A one-dimensional cluster A₃B₃ with contact forces

The real line holds three bosons A of mass 2 and three bosons B of mass 1. H = Σpᵢ²/2mᵢ + Σgᵢⱼδ(xᵢ − xⱼ) over 15 pairs (ħ = 1), where g(AA) = 1, g(AB) = −2 and g(BB) = −4. Is A₃B₃ stable, and where is the bottom E of its spectrum?

Decimal bounds, including those on the margin of stability, are rounded outwards (lower ones down, upper ones up). Percentages come from the printed bounds.

A pair of reduced mass μ has the cusp exp(−κ|x|), with κ = −μg: κ(AA) = −1 × 1 = −1, κ(AB) = 2 × 2/3 = 4/3 and κ(BB) = 4 × 1/2 = 2. So AB is bound at −½ × 4/3 × 2 = −4/3 and B₂ is bound at −½ × 2 × 4 = −4.

Hall–Post: the internal kinetic energy is the sum of the pairs' relative ones with weights (mᵢ + mⱼ)/9, and each weight divides that pair's energy. Dropping the AA repulsion leaves E ≥ −9 × (4/3)/(1/3) − 3 × 4/(2/9) = −90.

Barta: E is at least the least Hψ/ψ of any positive ψ. The product ψ of the 15 cusps cancels every δ, and decays in each gap at the rate a = Σκ of the pairs spanning it. With vᵢ = −∂ᵢ ln ψ/mᵢ, the ten orderings up to reflection have
ordering | a | v | Hψ/ψ = −Σ½mv² | probability, rounded to sum to 1
AAABBB | 2, 6, 12, 12, 8 | −1, −2, −3, 0, 4, 8 | −54 | 0.0374
AABABB | 2, 6, 26/3, 12, 8 | −1, −2, −8/3, −5/3, 4, 8 | −154/3 | 0.0518
AABBAB | 2, 6, 26/3, 22/3, 8 | −1, −2, −8/3, 4/3, −1/3, 8 | −374/9 | 0.0848
AABBBA | 2, 6, 26/3, 22/3, 2 | −1, −2, −8/3, 4/3, 16/3, 1 | −74/3 | 0.3392
ABAABB | 2, 22/3, 26/3, 12, 8 | −1, −16/3, −2/3, −5/3, 4, 8 | −526/9 | 0.0424
ABABAB | 2, 22/3, 26/3, 22/3, 8 | −1, −16/3, −2/3, 4/3, −1/3, 8 | −146/3 | 0.0694
ABABBA | 2, 22/3, 26/3, 22/3, 2 | −1, −16/3, −2/3, 4/3, 16/3, 1 | −286/9 | 0.2776
ABBAAB | 2, 22/3, 26/3, 22/3, 8 | −1, −16/3, −4/3, 2/3, −1/3, 8 | −146/3 | 0.0694
BAAABB | 8, 22/3, 26/3, 12, 8 | −8, 1/3, −2/3, −5/3, 4, 8 | −226/3 | 0.0106
BAABAB | 8, 22/3, 26/3, 22/3, 8 | −8, 1/3, −2/3, 4/3, −1/3, 8 | −590/9 | 0.0174
The least value, in BAAABB, proves E ≥ −226/3 ≥ −75.3334. The probabilities go as 1/Πa, and averaging with their unrounded values gives E ≤ −36.5623.

The v need not be a gradient. Squaring ∂ᵢ + mᵢvᵢ proves E ≥ −max Σ½mv² whenever the separation speeds of two neighbours, before and after their exchange, add up to at least −2g: −2 for AA, 4 for AB and 8 for BB. The optimum rounds to this, with v reversed and negated in mirror images.
ordering | v | Σ½mv²
AAABBB | −0.67, −1.67, −2.67, −0.65, 3.35, 7.35 | 43.20045
AABABB | −1.36, −2.36, −2.42, −0.44, 3.36, 7.36 | 43.2706
AABBAB | −1.72, −2.72, −2.7, 1.3, 1.5, 7.24 | 43.3056
AABBBA | −2.06, −3.06, −2.85, 1.15, 5.15, 3.41 | 43.21905
ABAABB | −2.1, −4.03, 0.03, −0.97, 3.07, 7.07 | 43.17715
ABABAB | −2.47, −4.5, −0.52, 1.18, 1.14, 7.03 | 43.20255
ABABBA | −2.81, −4.76, −0.97, 1.03, 5.03, 3.14 | 43.2063
ABBAAB | −2.76, −4.71, −0.71, 1.59, 0.59, 6.54 | 43.2237
BAAABB | −5.53, 0.4, −0.6, −1.6, 2.57, 6.57 | 43.25535
BAABAB | −6.19, −0.16, −1.16, 0.84, 0.67, 6.62 | 43.24315
In AABBBA, for instance, AA has 2 × (−1) = −2, AB has 0.21 + 3.79 = 4 with ABABBA, BB has 2 × 4 = 8 and BA has −1.74 + 5.74 = 4 with AABBAB. Hence E ≥ −43.3056.

For an upper bound, let the rate in a gap depend freely on the two groups that it separates: a = 4.3 for A–A₂B₃, 7.3 for B–A₃B₂, 8.3 for A₂–AB₃, 9.1 for AB–A₂B₂, 11.2 for B₂–A₃B, 11.7 for A₃–B₃ and 10.4 for A₂B–AB₂.
ordering | probability | v | Σ½mv² | contacts Σga
AAABBB | 0.0775 | −2.15, −2, −1.7, 0.5, 3.9, 7.3 | 45.89 | 4.3 + 8.3 − 23.4 − 44.8 − 29.2 = −84.8
AABABB | 0.0872 | −2.15, −2, −2.1, −0.4, 3.9, 7.3 | 45.24 | 4.3 − 16.6 − 20.8 − 22.4 − 29.2 = −84.7
AABBAB | 0.1073 | −2.15, −2, −2.1, 1.3, 0.9, 7.3 | 39.13 | 4.3 − 16.6 − 41.6 − 18.2 − 14.6 = −86.7
AABBBA | 0.1822 | −2.15, −2, −2.1, 1.3, 4.8, 2.15 | 27.82 | 4.3 − 16.6 − 41.6 − 36.4 − 8.6 = −98.9
ABAABB | 0.0795 | −2.15, −4.8, −0.65, −0.4, 3.9, 7.3 | 50.98 | −8.6 − 18.2 + 10.4 − 22.4 − 29.2 = −68
ABABAB | 0.0979 | −2.15, −4.8, −0.65, 1.3, 0.9, 7.3 | 44.87 | −8.6 − 18.2 − 20.8 − 18.2 − 14.6 = −80.4
ABABBA | 0.1661 | −2.15, −4.8, −0.65, 1.3, 4.8, 2.15 | 33.55 | −8.6 − 18.2 − 20.8 − 36.4 − 8.6 = −92.6
ABBAAB | 0.0979 | −2.15, −4.8, −1.3, 0.65, 0.9, 7.3 | 44.87 | −8.6 − 36.4 − 20.8 + 9.1 − 14.6 = −71.3
BAAABB | 0.0468 | −7.3, −0.9, −0.65, −0.4, 3.9, 7.3 | 62.29 | −14.6 + 9.1 + 10.4 − 22.4 − 29.2 = −46.7
BAABAB | 0.0576 | −7.3, −0.9, −0.65, 1.3, 0.9, 7.3 | 56.18 | −14.6 + 9.1 − 20.8 − 18.2 − 14.6 = −59.1
The unrounded entries give E ≤ −41.1759, and sums of 3, 8 and 24 such functions, which lack in–out correlation between identical particles, give −41.3432, −41.5340 and −41.6099 (1.4 s).

Against E ≤ −41.6099, relative gaps are 116% for Hall–Post, 81% for Barta and 3.9% for the unrounded v, whose bound is −43.2300 (40 ms). Dropping the AA repulsion lowers that to −49.000. Uncertified, the optimum's multipliers (and the trial state) give probability 0.117 (0.164) to AABBBA, 0.115 (0.154) to ABABBA and 0.110 (0.107) to AABBAB, the trial state's three likeliest orderings, while ⟨δ⟩ is 1.53 (1.87) for AA, 2.78 (2.69) for AB and 3.42 (3.36) for BB.

The same bound on the fragments gives thresholds of at least −35.1702 for A + A₂B₃, at least −26.0035 for A₂ + AB₃, at least −16.5142 for B + A₃B₂, −16 for A₃ + B₃, at least −14.2282 for AB + A₂B₂, at least −11.3582 for A₂B + AB₂ and at least −7.7936 for B₂ + A₃B. So A₃B₃ is stable, by at least 6.4397, or about 15% of |E|.